Six-state clock model on the trellis lattice, with J₁, J₂ and J₂′

The infinite trellis lattice has sites (0,0), (0,1), repeated with periods (2,0) and (1,2), with metric R² = x² + 3y². Each site has an angle φ that is a multiple of 60°, and H = Σ 2J cos(φᵢ − φⱼ), counting each pair once, with couplings labelled by symmetry class.

class | R² | example | pairs per site
1 | 3 | (0,0) to (0,1) | 1/2
2 | 4 | (1,−1) to (0,0) | 1
2′ | 4 | (0,0) to (2,0) | 1

Bound the ground-state energy per site, E₀, for (J₁, J₂, J₂′) = (3, −2, 1), (−5, 4, 3) and (3, 2, 1).

With spatial averages C = ⟨2cos(φᵢ − φⱼ)⟩, the energy per site is E = (1/2)J₁C₁ + J₂C₂ + J₂′C₂′. An inequality that holds in every state of a small cluster can be averaged over all the cluster's symmetry images. That makes it a linear constraint on these moments in any configuration, periodic or not. Below, a, b, c, … are the values on a cluster's sites, in order, and brackets give the classes of their pairs. Each step adds a constraint that the last optimum violates, and minimizes E again. The steps were picked from a wider search, with the final certificate known.

For (3, −2, 1), E = (3/2)C₁ − 2C₂ + C₂′. Term by term, E ≥ −9 at the moments (C₁, C₂, C₂′) = (−2, 2, −2).
On the equilateral triangle a (1,−1), b (0,0), c (2,0) [ab, ac in class 2; bc in 2′], with [ab] for 2cos(a − b), −3[ab] − 3[ac] + 2[bc] ≥ −8 in all 6³ states, so L₁ = 4 − 3C₂ + C₂′ ≥ 0. It was −4 at the last optimum; now linear programming gives E ≥ −19/3 at (−2, 2/3, −2).
On the sites of L₁, −[ab] − [ac] + 2[bc] ≥ −4 in all 6³ states, so L₂ = 2 − C₂ + C₂′ ≥ 0. It was −2/3; now E ≥ −6 at (−2, 1, −1).
The certificate is E + 6 = (1/2)L₁ + (1/2)L₂ + (3/2)(2 + C₁), in which no term is negative. From above, a search of periodic cells suggests φ = 300° where 2x + 3y ≡ 0 mod 6; φ = 240° for 5; φ = 180° for 4; φ = 120° for 3; φ = 60° for 2; otherwise φ = 0° (6-site cell). Per cell 2cos(φᵢ − φⱼ) sums to −6 over 3, 6 over 6 and −6 over 6 pairs, which matches the optimum, so E₀ = −6.
Relative to the ordering energy (a uniformly random configuration’s energy minus this one’s), 6, the gap went 50%, 5.6%, 0, and dropping one constraint reopens it to 17% (L₁) or 5.6% (L₂). For general couplings the multipliers are (−J₂ − J₂′)/2 on L₁, (J₂ + 3J₂′)/2 on L₂ and J₁/2 on (2 + C₁). Varying J₂′ alone, the proof holds for 2/3 ≤ J₂′ ≤ 2. Below 2/3 the structure is beaten by φ = 240° where x + y ≡ 0 mod 2; otherwise φ = 60° (4-site cell), with moments (−2, 2, 2). Above 2 it is beaten by φ = 180° where 2x − y ≡ 0, 3 mod 8; otherwise φ = 0° (4-site cell), with moments (−2, 0, −2).

For (−5, 4, 3), E = −(5/2)C₁ + 4C₂ + 3C₂′. With L₁ and L₂, E ≥ −19 at (2, −2, −2).
On the sites of L₁, [ab] + [ac] + 2[bc] ≥ −4 in all 6³ states, so L₃ = 2 + C₂ + C₂′ ≥ 0. It was −2; now E ≥ −13 at (2, −2, 0).
On the sites of L₁, 3[ab] + 3[ac] + 2[bc] ≥ −8 in all 6³ states, so L₄ = 4 + 3C₂ + C₂′ ≥ 0. It was −2; now E ≥ −12 at (2, −1, −1).
The certificate is E + 12 = (5/2)L₃ + (1/2)L₄ + (5/2)(2 − C₁). Take φ = 240° where x ≡ 0 mod 3; φ = 120° for 2; otherwise φ = 0° (6-site cell). Per cell 2cos(φᵢ − φⱼ) sums to 6 over 3, −6 over 6 and −6 over 6 pairs, which matches the optimum, so E₀ = −12.
Relative to the ordering energy, 12, the gap went 58%, 8.3%, 0, and dropping one constraint reopens it to 14% (L₃) or 8.3% (L₄). The simpler choice of φ = 240° where 2x − y ≡ 0, 7 mod 8; otherwise φ = 60° (4-site cell) has moments (2, 0, −2), so the certificate's nonzero term is L₄ = 2, and it lies (1/2)·2 = 1 above the lower bound.

For (3, 2, 1), E = (3/2)C₁ + 2C₂ + C₂′. With L₁ to L₄, E ≥ −6 at (−2, −1, −1).
The certificate is E + 6 = (1/2)L₃ + (1/2)L₄ + (3/2)(2 + C₁). Take φ = 300° where x + 3y ≡ 0 mod 6; φ = 240° for 1; φ = 180° for 2; φ = 120° for 3; φ = 60° for 4; otherwise φ = 0° (12-site cell). Per cell 2cos(φᵢ − φⱼ) sums to −12 over 6, −12 over 12 and −12 over 12 pairs, which matches the optimum, so E₀ = −6.
Relative to the ordering energy, 6, dropping one constraint reopens the gap to 5.6% (L₃) or 17% (L₄). As C₂ = −1 − (1/2)L₃ + (1/2)L₄, any configuration within ε of E₀ has −1 − ε ≤ C₂ ≤ −1 + ε.

The searches whose results were kept took 0.04 s, with candidate clusters already listed.